A biaxial molecular magnet of spin 6 in a field along its easy axis: bounds from sums of squares

A giant spin has the anisotropy D S_z² + E′(S_x² − S_y²), with D = 1 and E′ = −0.1, so that x is its easy axis and z its hard one. The Zeeman field is (15, 0, 0). On the 13 states of S = 6, with [S_x, S_y] = iS_z,
H = −0.1 S_x² + 0.1 S_y² + S_z² − 15 S_x.
Bound the lowest eigenvalue E.

Bounds are rounded outwards (lower ones down, upper ones up). Gaps and percentages come from the printed numbers, unless stated otherwise.

A coherent state along the unit vector n has ⟨S_x²⟩ = 33 n_x² + 3, so ⟨H⟩ = −3.3 n_x² + 3.3 n_y² + 33 n_z² − 90 n_x + 3. At n = (1, 0, 0), E ≤ −90.300. At the unrounded minimum the curvatures of ⟨H⟩/S are 17.20 and 27.10, so harmonic fluctuations would lower its −90.3000 by (√27.10 − √17.20)²/4, to −90.5801 (uncertified). With m the projection on the unrounded best n, the states m = 5 and 4 lie 22.1 and 43.0 above m = 6, and |⟨6|H|4⟩| ≈ 3.66. Mixing m ≥ 4 gives E ≤ −90.6085 and m ≥ 2 gives E ≤ −90.6134.

Berezin–Lieb. H is an integral over coherent-state projectors, which resolve the identity, of a function found by S_x → 7 n_x and S_x² → 7·7.5 n_x² − 3.5. So E is at least that function's minimum on the sphere. The function is −5.25 n_x² + 5.25 n_y² + 52.5 n_z² − 105 n_x − 3.5. Adding 57.75 (n² − 1) and completing squares, E ≥ −3.5 − 57.75 − 52.5²/52.5 ≥ −113.750.

Real squares. Adding 1.26 times the Casimir S_x² + S_y² + S_z² = 42 gives H + 52.92 = 1.16 S_x² + 1.36 S_y² + 2.26 S_z² − 15 S_x. Completing each square, E ≥ −52.92 − 7.5²/1.16 ≥ −101.412. Equality would need the sharp values S_x ≈ 6.47, S_y = 0 and S_z = 0, against ΔS_y ΔS_z ≥ |⟨S_x⟩|/2 ≈ 3.235.

Complex squares are positive too, and bring in the commutators:
A = 1.111 S_x − 6.64875, A†A = 1.234321 S_x² − 14.7735225 S_x + 44.2058765625,
B = 2.211 S_z − 1.7025 iS_y, B†B = 2.89850625 S_y² + 4.888521 S_z² − 3.7642275 S_x.
With 1.211 times the Casimir,
H + 50.862 = 1.111 S_x² + 1.311 S_y² + 2.211 S_z² − 15 S_x = A†A/1.111 + B†B/2.211 + r S_y² − 6.64875²/1.111,
where r = 1.311 − 1.7025²/2.211 ≈ 5.2×10⁻⁵ > 0. So E ≥ −50.862 − 6.64875²/1.111 ≥ −90.652.

Diagonalization gives E ≤ −90.613488, which is about 0.313 below the best coherent state's −90.3000. Gaps are shares of that 0.313. The ground state's unrounded moments give ⟨A†A/1.111⟩ ≈ 0.033, ⟨B†B/2.211⟩ ≈ 0.0043 and ⟨r S_y²⟩ ≈ 0.00020. The harmonic estimate is too high by 11%. The best sums of squares of polynomials of degree d in the spin give these bounds, beside the (uncertified) moments of their dual solutions. Each row has its own certificate, which isn't printed, so d = 1 can beat the rounded squares above.
d | operators | E ≥ | gap | ⟨S_x²⟩ | ⟨S_y²⟩ | ⟨S_z²⟩ | ⟨S_x⟩ | time
1 | 4 | −90.651067 | 12% | 35.81 | 3.89 | 2.30 | 5.98 | 20 ms
2 | 9 | −90.613489 | 0.00032% | 35.85 | 3.78 | 2.37 | 5.99 | 60 ms
exact | – | −90.613489 | – | 35.85 | 3.78 | 2.37 | 5.99 | –

For other spins, with the linear terms multiplied by S/6, the energy, that scale and each method's gap are below. The row S = 6 uses the figures above, and the others unrounded ones.
S | E ≤ | scale | Berezin–Lieb | real squares | d = 1 | d = 2
3 | −21.900 | 0.151 | 7892% | 3502% | 25% | ≤0.01%
6 | −90.613 | 0.313 | 7392% | 3450% | 12% | 0.00032%
12 | −368.438 | 0.638 | 7148% | 3426% | 5.9% | ≤0.01%
24 | −1485.686 | 1.29 | 7038% | 3420% | 2.9% | ≤0.01%